Mean-field theory and entanglement in the transverse-field Ising model on a graph of five sites and five bonds

Each site has a spin ½ with Pauli matrices X, Y, Z, and a string is a product of these. Is the lowest energy of a product of single-site states also a lower bound on the lowest eigenvalue E₀?
  (a) H = Z₁Z₂ + Z₂Z₃ − 3Z₂Z₄ − 3Z₂Z₅ + Z₄Z₅ − 4X₁ − 5X₂ − 4X₃ − 2X₄ − 2X₅
  (b) H = Z₁Z₂ + Z₂Z₃ + 2Z₂Z₄ + 2Z₂Z₅ + 4Z₄Z₅ − 4X₁ − 2X₂ − 4X₃ − 4X₄ − 4X₅

Bounds are rounded outwards (lower ones down, upper ones up). Percentages come from the rounded numbers as printed.

(a) Such a product, with Bloch vectors (xᵢ, yᵢ, zᵢ), has the energy E = z₁z₂ + z₂z₃ − 3z₂z₄ − 3z₂z₅ + z₄z₅ − 4x₁ − 5x₂ − 4x₃ − 2x₄ − 2x₅. Each vector has length at most 1, so with one Lagrange multiplier for each site,
  L = 5(x₁² + z₁²) + 6(x₂² + z₂²) + 5(x₃² + z₃²) + 3(x₄² + z₄²) + 3(x₅² + z₅²) ≤ 22,
and completing the squares gives
  2E + L + 397/30 = (1/3)(3x₄ − 2)² + (1/3)(3x₅ − 2)² + (1/5)(5x₁ − 4)² + (1/5)(5x₃ − 4)² + (1/5)(5z₁ + z₂)² + (1/5)(z₂ + 5z₃)² + (1/6)(6x₂ − 5)² + (1/3)(−3z₂ + 3z₄ + z₅)² + (1/6)(−3z₂ + 4z₅)² + (11/10)z₂².
So every product of single-site states, and every mixture of them, has E ≥ −(22 + 397/30)/2 = −1057/60 ≥ −17.6167.

Now allow entanglement, and take these blocks side by side (unnormalized, with Z = 1 on ↑):
  |↑⟩ + |↓⟩ on site 1, with ⟨X₁⟩ = 1, ⟨Z₁⟩ = 0
  4|↑↑↑⟩ + 3|↑↑↓⟩ + 3|↑↓↑⟩ + 2|↑↓↓⟩ + 2|↓↑↑⟩ + 3|↓↑↓⟩ + 3|↓↓↑⟩ + 4|↓↓↓⟩ on sites 2, 4 and 5, with ⟨X₂⟩ = 17/19, ⟨Z₂⟩ = 0, ⟨X₄⟩ = ⟨X₅⟩ = 18/19, ⟨Z₂Z₄⟩ = ⟨Z₂Z₅⟩ = 6/19, ⟨Z₄Z₅⟩ = 1/19
  |↑⟩ + |↓⟩ on site 3, with ⟨X₃⟩ = 1, ⟨Z₃⟩ = 0
A term's mean is the product of its parts' means in the blocks. This gives ⟨H⟩ = −3·(6/19) − 3·(6/19) + 1/19 − 4 − 5·(17/19) − 4 − 2·(18/19) − 2·(18/19) = −344/19 ≤ −18.1052. That is 2.8% deeper than the bound on products. So mean-field theory gives no lower bound, and every ground state is entangled.

On any set of mutually anticommuting strings P, Σ⟨P⟩² ≤ 1, because the operator Σ⟨P⟩P has the mean Σ⟨P⟩² and squares to that same number. These inequalities can be added with weights. The weighted sets
  5 × {Z₁Z₂, X₁}
  5 × {Z₂Z₃, X₃}
  5 × {Z₂Z₄, X₂}
  1 × {Z₂Z₄, X₄}
  3 × {Z₂Z₅, X₂}
  3 × {Z₂Z₅, X₅}
  2 × {Z₄Z₅, X₄}
add up to 5⟨Z₁Z₂⟩² + 5⟨Z₂Z₃⟩² + 6⟨Z₂Z₄⟩² + 6⟨Z₂Z₅⟩² + 2⟨Z₄Z₅⟩² + 5⟨X₁⟩² + 8⟨X₂⟩² + 5⟨X₃⟩² + 3⟨X₄⟩² + 3⟨X₅⟩² ≤ 24. By Cauchy–Schwarz, with each squared coupling divided by its coefficient in that sum,
  ⟨H⟩² ≤ 24·(1/5 + 1/5 + 9/6 + 9/6 + 1/2 + 16/5 + 25/8 + 16/5 + 4/3 + 4/3) = 1931/5,
so all states have ⟨H⟩ ≥ −19.6520.

Hence −19.6520 ≤ E₀ ≤ −18.1052, a gap of 8.5% of the trial energy's depth below the spectrum's mean (at 0). Numerically (uncertified) E₀ ≈ −18.2508, so the lower bound has 91% of the slack.

(b) Here E = z₁z₂ + z₂z₃ + 2z₂z₄ + 2z₂z₅ + 4z₄z₅ − 4x₁ − 2x₂ − 4x₃ − 4x₄ − 4x₅. With
  L = 4(x₁² + z₁²) + 2(x₂² + z₂²) + 4(x₃² + z₃²) + 4(x₄² + z₄²) + 4(x₅² + z₅²) ≤ 18,
we have
  2E + L + 18 = 4(x₁ − 1)² + 2(x₂ − 1)² + 4(x₃ − 1)² + 4(x₄ − 1)² + 4(x₅ − 1)² + (1/4)(4z₁ + z₂)² + (1/4)(z₂ + 4z₃)² + (z₂ + 2z₄ + 2z₅)² + (1/2)z₂².
So every product of single-site states has E ≥ −(18 + 18)/2 = −18.

Now allow entanglement, and take these blocks side by side:
  |↑⟩ + |↓⟩ on site 1, with ⟨X₁⟩ = 1, ⟨Z₁⟩ = 0
  2|↑↑↑⟩ + 4|↑↑↓⟩ + 4|↑↓↑⟩ + 3|↑↓↓⟩ + 3|↓↑↑⟩ + 4|↓↑↓⟩ + 4|↓↓↑⟩ + 2|↓↓↓⟩ on sites 2, 4 and 5, with ⟨X₂⟩ = 44/45, ⟨Z₂⟩ = 0, ⟨X₄⟩ = ⟨X₅⟩ = 8/9, ⟨Z₂Z₄⟩ = ⟨Z₂Z₅⟩ = −1/9, ⟨Z₄Z₅⟩ = −19/45
  |↑⟩ + |↓⟩ on site 3, with ⟨X₃⟩ = 1, ⟨Z₃⟩ = 0
This gives ⟨H⟩ = 2·(−1/9) + 2·(−1/9) + 4·(−19/45) − 4 − 2·(44/45) − 4 − 4·(8/9) − 4·(8/9) = −96/5 = −19.2. That is 6.7% deeper than the bound on products, so the ground state is entangled.

The weighted sets
  5 × {Z₁Z₂, X₁}
  5 × {Z₂Z₃, X₃}
  3 × {Z₂Z₄, X₂}
  1 × {Z₂Z₄, X₄}
  4 × {Z₂Z₅, X₅}
  5 × {Z₄Z₅, X₄}
  2 × {Z₄Z₅, X₅}
add up to 5⟨Z₁Z₂⟩² + 5⟨Z₂Z₃⟩² + 4⟨Z₂Z₄⟩² + 4⟨Z₂Z₅⟩² + 7⟨Z₄Z₅⟩² + 5⟨X₁⟩² + 3⟨X₂⟩² + 5⟨X₃⟩² + 6⟨X₄⟩² + 6⟨X₅⟩² ≤ 25. By Cauchy–Schwarz,
  ⟨H⟩² ≤ 25·(1/5 + 1/5 + 4/4 + 4/4 + 16/7 + 16/5 + 4/3 + 16/5 + 16/6 + 16/6) = 9320/21,
so all states have ⟨H⟩ ≥ −21.0668.

Hence −21.0668 ≤ E₀ ≤ −19.2, a gap of 9.7% of the trial energy's depth below the spectrum's mean (at 0). Numerically E₀ ≈ −19.3796, so the lower bound has 90% of the slack.